Lower bounds from spin-reflection positivity for an acyclic C₁₂H₁₄ non-Kekulé diradical in the Pariser–Parr–Pople model

The molecule is C₁₂H₁₄, with the SMILES [CH2]C(=C)C=C([CH2])C(C=C)=CC=C. Its 12 carbons, numbered in that order, have one π orbital each, and the 11 bonds are 1–2–3, 4–5–6, 7–8–9, 10–11–12, 2–4, 5–7 and 7–10. The Hamiltonian is H = −t Σ hᵢⱼ + U Σ nᵢ↑nᵢ↓ + Σ Vᵢⱼ(nᵢ − 1)(nⱼ − 1), where hᵢⱼ = Σσ (c†ᵢσ cⱼσ + h.c.) hops along a bond. Here t = 2.4 eV and U = 11.26 eV. The geometry is idealized as flat, with bonds of 1.4 Å and 120° angles; 1–2–4–5, 2–4–5–7, 4–5–7–8, 10–7–8–9, 5–7–10–11 and 7–10–11–12 are trans. The last sum has each pair of atoms once. At r Å apart, Vᵢⱼ is Ohno's form U/√(1 + (Ur/14.4)²) rounded to 0.01 eV, which at the shortest distances gives 7.59 eV at 1.40 Å, 5.25 eV at 2.425 Å and 4.68 eV at 2.80 Å.

E(M) is the lowest energy of this finite lattice model with 12 π electrons and Sᶻ = M, that is, with total spin at least M. We certify these energies and the spin gap.

Bounds are rounded outwards (lower ones down, upper ones up), unless marked ≈. Differences and percentages come from the printed numbers.

Atoms 1, 3, 4, 6, 7, 9 and 11 form one sublattice, against five in the other, and we start from half the difference, M = 1. Exchange particles and holes for the down spins, with a sign on one sublattice. A state becomes a 792×792 matrix W, indexed by the occupations a of seven up electrons and b of seven down holes. H acts as L(W) = TW + WT + D∘W, where T is the spinless hopping, ∘ multiplies entries, and D(a, b) = ½Σᵢⱼ Vᵢⱼ(aᵢ − bᵢ)(aⱼ − bⱼ) with Vᵢᵢ = 11.26 eV. Moving one electron from atom 1 to 2 costs D = 11.26 − 7.59 = 3.67 eV. The matrix V has no eigenvalue below 1.75 eV, so the cross term −a·Vb is minus a Gram matrix.

Replacing a Hermitian W by |W| can't raise that term and changes no other, so some lowest state has W₀ ⪰ 0 (Lieb). If W ≻ 0 and L(W) ⪰ eW, then E(1) tr(W₀W) = tr(W₀L(W)) ≥ e tr(W₀W). This matrix form of Barta's bound needs only 792×792 factorizations for 627,264 amplitudes. The Hückel levels are ±5.247, ±4.219, ±3.200, ±2.622, ±0.959 and 0 (twice) eV. W = 1 has L(W) = 2T, so the lowest seven give e ≈ 2×(−16.247) = −32.494 eV. The best determinant found gives −21.60992 eV and a converged Lanczos vector −23.02131 eV. Errors below are measured from the latter, as shares of the correlation energy between the two, 1.41139 eV.

The matrix exp(−βT) is a projected spin-density-wave state, and multiplying its entries by exp(−gD), a Jastrow factor, keeps it positive (β and g are in 1/eV). With tr W² = 1 and δ = 10⁻⁷ added to the diagonal, the largest e and the Rayleigh quotient bracket E(1) (a dash is below −100):

β | g = 0 | g = 0.02 | g = 0.05 | g = 0.07 | g = 0.1
0.3 | [−31.7, −20.4] | [−25.5, −20.1] | [−25.0, −19.5] | [−25.2, −19.0] | [−25.7, −18.1]
0.5 | [–, −21.5] | [−69, −21.7] | [−26.7, −21.8] | [−24.03, −21.7] | [−24.6, −21.3]
0.7 | [–, −21.4] | [–, −21.8] | [−40, −22.30] | [−26.4, −22.38] | [−24.5, −22.24]
1.5 | [–, −20.8] | [–, −21.5] | [−68, −22.31] | [−49, −22.60] | [−38, −22.74]
3 | [–, −20.7] | [–, −21.4] | [–, −22.27] | [–, −22.59] | [−100, −22.78]
10 | [–, −20.6] | [–, −21.4] | [–, −22.25] | [–, −22.57] | [–, −22.76]

The best lower bound here, at β = 0.5 and g = 0.07, errs by 71%, and the best upper bound, at β = 3 and g = 0.1, by 17%. The latter state's own lower bound is worse than that of W = 1. Lanczos vectors grown from W = 1 needn't be positive, so δ is tuned for their lower bounds.

steps | least eigenvalue of W | δ | E(1) ≥ | error | E(1) ≤ | error
4 | −0.03 | 0.1 | −27.56 | 322% | −18.392 | 328%
8 | −0.01 | 0.1 | −24.58 | 110% | −22.236 | 56%
12 | −0.02 | 0.3 | −27.09 | 288% | −22.783 | 17%
16 | −0.009 | 0.1 | −28.08 | 358% | −22.992 | 2.1%
24 | −8×10⁻⁴ | 0.01 | −26.42 | 241% | −23.02088 | 0.030%
32 | −3×10⁻⁵ | 3×10⁻⁴ | −24.36 | 95% | −23.02129 | 0.0014%

After 113 Lanczos steps, W's eigenvalues begin 0.903, 0.257, 0.169, 0.155 and 0.120, and 32 of the 792 are below 10⁻⁷. With δ = 10⁻¹⁰ it proves −23.02132 ≤ E(1) ≤ −23.02131 eV, in 6.9 s. Other sectors go the same way.

M | size of W | free electrons | E(M) ≥ | E(M) ≤ | E(M) − E(M − 1)
0 | 924 | −32.494 | −23.0214 | −23.0213 | –
1 | 792 | −32.494 | −23.0214 | −23.0213 | [−0.0001, 0.0001]
2 | 495 | −30.576 | −21.6865 | −21.6864 | [1.3348, 1.3350]
3 | 220 | −25.332 | −17.7800 | −17.7799 | [3.9064, 3.9066]
4 | 66 | −18.932 | −13.1792 | −13.1791 | [4.6007, 4.6009]
5 | 12 | −10.494 | −7.1581 | −7.1580 | [6.0210, 6.0212]
6 | 1 | 0.000 | 0.0000 | 0.0000 | [7.1580, 7.1581]

So E(1) belongs to a triplet, no state lies more than 0.0001 eV below it, and the lowest state of higher spin is 1.3348 to 1.3350 eV above it, against 1.918 eV for free electrons.